Second-order perturbation theory made rigorous: a lower bound on the ²S energy of Nb³²⁺

In Nb³²⁺, N = 9 electrons move around a fixed nucleus of charge Z = 41. In atomic units their nonrelativistic Hamiltonian is H = Σ h_i + Σ 1/r_ij, with h = −½∇² − Z/r and the second sum over the 36 pairs. We bound E, the lowest energy with total spin S = 1/2, orbital angular momentum L = 0 and even parity, in the continuum and not just in a basis set. H conserves those and the z components of S and L, so we fix them all. States and levels of H always mean those of this sector. Working is shown rounded, but the final bounds have been verified in interval arithmetic from the exact integrals. Bounds on E are rounded outwards, and the windows between them come from the printed numbers. Some other working uses unrounded values, so its last digits may not match, and a number printed as zero may only be small.

Shells and pairs
The levels of h are −Z²/2n², which is −840.5 for the K shell (1s) and −210.125 for the L shell (2s and 2p). Call everything orthogonal to them external, or X. There h ≥ −Z²/18 = −93.4. The lowest occupation of the shells is K²L⁷, with a one-electron energy of −(15/8)Z² = −3151.875. Its only ²S term comes from the configuration 1s² 2s 2p⁶. Call it Φ. Here are the hydrogenic pair states ψ, with the mean number of pairs that Φ has in each. The last column is the squared norm of the part of ψ/r₁₂ in which both electrons are external.
pair | number | ⟨r₁₂⟩ | ⟨1/r₁₂⟩ | both external
1s² ¹S | 1 | 0.05335 | 25.62 | 322
1s2s ¹S | 1/2 | 0.1505 | 9.505 | 61.1
1s2s ³S | 3/2 | 0.1527 | 7.705 | 1.66
1s2p ¹P° | 3 | 0.1246 | 10.65 | 31.7
1s2p ³P° | 9 | 0.1313 | 9.255 | 7.37
2s² ¹S | 0 | 0.2065 | 6.166 | –
2s2p ¹P° | 3/2 | 0.1641 | 7.848 | 21.6
2s2p ³P° | 9/2 | 0.2172 | 5.445 | 2.68
2p² ¹S | 1 | 0.1666 | 8.889 | 55.1
2p² ³P | 9 | 0.1761 | 6.727 | 6.06
2p² ¹D | 5 | 0.1723 | 7.591 | 21.6
The pairs 2s² ¹S and 2p² ¹S have the same symmetry. The element between them is 0.04604 for r₁₂.

The upper bound
Summed over the pairs, the repulsion is 25.62 + (1/2)·9.505 + (3/2)·7.705 + 3·10.65 + 9·9.255 + (3/2)·7.848 + (9/2)·5.445 + 8.889 + 9·6.727 + 5·7.591 = 300.9, so the hydrogenic state has the energy −2851.0. With Z − q in place of Z in its orbitals, it has −(15/8)(Z² − q²) + 7.338(Z − q). That is least at q = 1.96, and gives E ≤ −2858.2. Hydrogenic orbitals with the separate charges 40.6 for 1s, 38.8 for 2s and 37.3 for 2p, made orthogonal in order of n, give E ≤ −2862.4.

Floors under the other states
Bazley's inequality says that 1/r₁₂ ≥ Π(Π r₁₂ Π)⁻¹Π for any projector Π on pair states. For each pair we may choose Π according to where the other electrons are, since that commutes with everything that acts on the pair. Take Π to project on the KK, KL or LL pair states, whichever makes the number of K electrons 2. The resulting Hamiltonian conserves the occupation of the shells. With two K electrons, each pair within the K and L shells keeps a repulsion of 1/⟨r₁₂⟩. The exception is 2s² ¹S with 2p² ¹S, whose 2 × 2 matrix has to be inverted. That gives them 5.162 and 6.395, with −1.426 between them. All other pairs keep nothing.

In K²L⁶X, the K and L electrons must have spin 0 or 1. Of such terms, 1s² 2s² 2p⁴ ³P keeps the least repulsion, 18.74 + 6.644 + 3·6.548 + 2·8.026 + 6·7.619 + 5.162 + 2·6.095 + 6·4.604 + (1/3)·6.395 + 4·5.680 + (5/3)·5.804 = 186.3. In the same way, each other occupation that occurs in the sector has a floor under its energy.
occupation | one-electron energy ≥ | lowest term | repulsion kept | floor
K²L⁶X | −3035.1 | 1s² 2s² 2p⁴ ³P | 186.3 | −2848.8
K²L⁵X² | −2918.4 | 1s² 2s² 2p³ ⁴S° | 143.4 | −2775.0
KL⁸ | −2521.5 | – | 0 | −2521.5
KL⁷X | −2404.8 | – | 0 | −2404.8
KL⁶X² | −2288.0 | – | 0 | −2288.0
L⁸X | −1774.4 | – | 0 | −1774.4
L⁷X² | −1657.7 | – | 0 | −1657.7
Of the remaining occupations that symmetry doesn't rule out, K²L⁴X³ has the lowest floor, −2695.1.
Φ itself keeps a repulsion of 240.9, for an energy of −2910.9. So far, then, E ≥ −2911.0.

Treating Φ exactly
We needn't give up any repulsion in Φ. Let μ = ⟨Φ|H|Φ⟩ = −2851.0, and let R = (H − μ)Φ be the residual. Divide the states orthogonal to Φ into parts, such that H is at least the operator that equals μ + g_c on part c, and let w_c be the squared norm of R in that part. For a state aΦ + Σ χ_c, completing the square in each χ_c gives
⟨H − μ + x⟩ ≥ x|a|² + Σ [2 Re(a⟨χ_c|R⟩) + (x + g_c)|χ_c|²] ≥ [x − Σ w_c/(x + g_c)]|a|².
So E ≥ μ − x whenever every x + g_c is positive and x ≥ Σ w_c/(x + g_c). This is the Feshbach–Schur, or Löwdin, bound. Each gap g_c is a floor less μ.

Since Φ is an eigenstate of Σ h_i, R is just the part of (Σ 1/r_ij)Φ that is orthogonal to Φ. Its weight in K²L⁵X² is (3/2)·21.6 + (9/2)·2.68 + 55.1 + 9·6.06 + 5·21.6 = 262. Its weight in K²L⁶X can be estimated from the spherical mean Y(r) of the potential that an outer electron feels from the others. The external part of Y times its orbital has a squared norm of ⟨Y²⟩ less the part within K and L, which is 3704 − 3348 = 355 for 2s and 4416 − 4069 = 347 for 2p. That adds up to 2436 over the outer electrons, and with exchange and the other moves it is 2102. Its whole squared norm is the variance σ² = 3137, and the lowest gap is g = 2.2. Temple's inequality would give x = σ²/g = 1442. Our inequality with a single part needs x(x + 2.2) = 3137, or x = 54.9. But not all of R lies at the lowest floor. With one part for each occupation, x = 46.5:
part | weight w | gap g | w/(x + g)
K²L⁶X | 2102 | 2.2 | 43.2
K²L⁵X² | 262 | 76.0 | 2.1
KL⁸ | 59.4 | 329.5 | 0.2
KL⁷X | 193 | 446.3 | 0.4
KL⁶X² | 195 | 563.0 | 0.3
L⁸X | 4.09 | 1077 | 0.0
L⁷X² | 322 | 1193 | 0.3

Step 1
We can divide a part further by the hydrogenic shell n of its external electrons, counting the continuum as n = ∞. Beyond shell n, each has h ≥ −Z²/2(n + 1)². At each step we try separating the next shell wherever we can, as far as n = 4 for one external electron and n = 3 for two.

Fixing the angular momentum l of a lone external electron fixes the parity of the others and limits their L, which can rule out their lowest term. In each part of K²L⁶X that isn't yet divided by l, we try separating the l with the most weight among those that would raise the floor.

The Hamiltonian H′ behind the floors discards D = H − H′ ≥ 0, whose mean in Φ is Δ = 300.9 − 240.9 = 59.9. With P = |Φ⟩⟨Φ|, our bound amounts to dropping (1 − P)D(1 − P). If we drop (1 − τP)D(1 − τP) instead, R is multiplied by τ, and Φ loses (1 − τ)²Δ. Writing s = Σ w_c/(x + g_c), the condition becomes x ≥ (1 − τ)²Δ + τ²s, which at the best τ is x ≥ sΔ/(s + Δ).

Of the seven divisions that we try, we list the best two.
try | x falls by
separate n = 3 in K²L⁶X | 7.7
separate l = 1 in K²L⁶X | 1.9
use the discarded repulsion | 15.0
So we use the discarded repulsion. Then x = 31.4, with s = 66.1.

Step 2
Of the seven divisions that we try, we list the best three.
try | x falls by
separate n = 3 in K²L⁶X | 4.4
separate l = 1 in K²L⁶X | 1.2
separate n = 3 in K²L⁵X² | 0.1
So we separate n = 3 in K²L⁶X. Then x = 27.1, with:
part | weight w | gap g | w/(x + g)
K²L⁶X with n = 3 for X | 790 | 2.2 | 27.0
K²L⁶X with n ≥ 4 for X | 1312 | 43.0 | 18.7

Step 3
The floors don't need any repulsion in Φ. So where Π would put a pair's electron back in the L shell to make K²L⁷, we can instead project on pairs with that electron in shell n = 3. The largest eigenvalue of r₁₂ is under 13.62/Z with a K partner and 16.81/Z with an L partner, so that shell's floor in K²L⁶X rises by 41(2/13.62 + 6/16.81) = 20.7. But Φ then keeps only its KK repulsion, so Δ grows to 282.1.

Of the eight divisions that we try, we list the best three.
try | x falls by
separate l = 1 in K²L⁶X with n = 3 for X | 0.8
separate n = 4 in K²L⁶X | 0.8
separate l = 1 in K²L⁶X with n ≥ 4 for X | 0.2
let the n = 3 electron of K²L⁶X feel the repulsion | −4.6
So we separate l = 1 in K²L⁶X with n = 3 for X, for which the lowest term is 1s² 2s 2p⁵ ³P°. Then x = 26.3, with:
part | weight w | gap g | w/(x + g)
K²L⁶X with l = 1 and n = 3 for X | 699 | 7.2 | 20.9
K²L⁶X with l ≠ 1 and n = 3 for X | 91.0 | 2.2 | 3.2

Step 4
Of the seven divisions that we try, we list the best three.
try | x falls by
separate n = 4 in K²L⁶X | 0.8
separate l = 1 in K²L⁶X with n ≥ 4 for X | 0.3
separate n = 3 in K²L⁵X² | 0.2
let the n = 3 electron of K²L⁶X feel the repulsion | −4.8
So we separate n = 4 in K²L⁶X. Then x = 25.4, with:
part | weight w | gap g | w/(x + g)
K²L⁶X with n = 4 for X | 216 | 43.0 | 3.1
K²L⁶X with n ≥ 5 for X | 1097 | 61.9 | 12.6

Step 5
Of the seven divisions that we try, we list the best three.
try | x falls by
separate l = 1 in K²L⁶X with n = 4 for X | 0.0
separate l = 1 in K²L⁶X with n ≥ 5 for X | 0.1
separate n = 3 in K²L⁵X² | 0.2
let the n = 3 electron of K²L⁶X feel the repulsion | −3.8
We keep a try only if it lowers x by at least 1.2%, before rounding. Here none does, so we stop.

The proof
Take x = 25.5. The lowest gap of any state is 2.2, so every x + g_c is positive, and Σ w_c/(x + g_c) = 698.71/32.674 + 91.037/27.676 + 215.61/68.534 + 1096.7/87.445 + 262.04/101.53 + 59.441/355.02 + 193.20/471.76 + 194.58/588.49 + 4.0918/1102.1 + 322.05/1218.9 = 44.12. With Δ = 59.93, that makes sΔ/(s + Δ) = 25.41 ≤ x. So E ≥ μ − 25.5, with μ ≥ −2851.1.

Result
−2876.6 ≤ E ≤ −2862.4. The window of 14.2 is 4.7% of the hydrogenic state's repulsion, where Bazley's inequality alone left 48.6.